Two electrons on a sphere, between two solvable couplings

Two electrons on the surface of a sphere in ℝ³ have H = −½(∇₁² + ∇₂²) + V, with V = 2/r along the chord r, for unit radius. For a radius of 2 bohr the energy is E/4 hartree. E is the lowest level of symmetry ³Dᵉ, whose states are functions of r times x₁y₁ − x₂y₂.

Bounds are rounded outwards (lower ones down, upper ones up), and λ's fraction of the way between the solvable couplings is rounded down; a tiny safety margin can shift even round values. Relative errors come from the printed numbers.

Write the state as f(r) times the free state with orbital momenta 0 and 2. On f, H = 3 + K + V, and means ⟨…⟩ have the weight r³(4 − r²) on [0, 2]. Here Krᵏ = ¼k(k + 6) rᵏ − k(k + 2) rᵏ⁻². With V = λ/r and ε = E − 3, f = Σcₖrᵏ needs k(k + 2)cₖ = λcₖ₋₁ + [¼(k − 2)(k + 4) − ε]cₖ₋₂, with c₀ = 1.

At λ = 0, f = 1 has ε = 0.

To end at degree 1 the series needs ε = 7/4, and then c₁ = (1/3)λ and c₂ = −7/32 + (1/24)λ². The largest zero of c₂, λ² = 21/4, λ ≈ 2.29129, gives the nodeless ground state f ≈ 1 + 0.7638r.

ε(λ) is concave, being a minimum of linear functions, and λ = 2 lies at least 0.87287 of the way from 0 to 2.29129, so ε ≥ 0.87287 × 7/4 ≥ 1.5275. The two exact states, used as trial states, give the tangents 2 × 0.80000 ≤ 1.60001 and 7/4 − 0.29129 × 0.73389 ≤ 1.53623, whose slopes are their means of 1/r.

At λ = 2 itself, take ε = 1.333, the best from a scan, and stop at degree 1, working with exact coefficients and rounding only for display:
f ≈ 1 + (2/3)r
(K + V − 1.333)f ≈ 0.0003333 + 0.2780r.
Both are positive, so Barta gives ε ≥ 1.333.

⟨Krᵏ⟩ = 0 and ⟨r⟩ = 48/35 give ⟨r²⟩ = 2. So Barta's unrounded f has ⟨f²⟩ ≈ 3.7175, mean 1.333 + 0.2024398 and variance 0.0006655. The second level is 4 at λ = 0, and it rises with λ, so Temple subtracts 0.0006655/(4 − 1.5354398).

Against the estimate ε ≈ 1.53529312 from 14 powers:
method | ε | relative error
chord | ≥ 1.5275 | 0.51%
series of degree 1 | ≥ 1.333 | 13%
Temple | ≥ 1.53516 | 0.0087%
better tangent | ≤ 1.53623 | 0.061%
mean of Barta's f | ≤ 1.53544 | 0.0096%
Hence 4.53516 ≤ E ≤ 4.53544.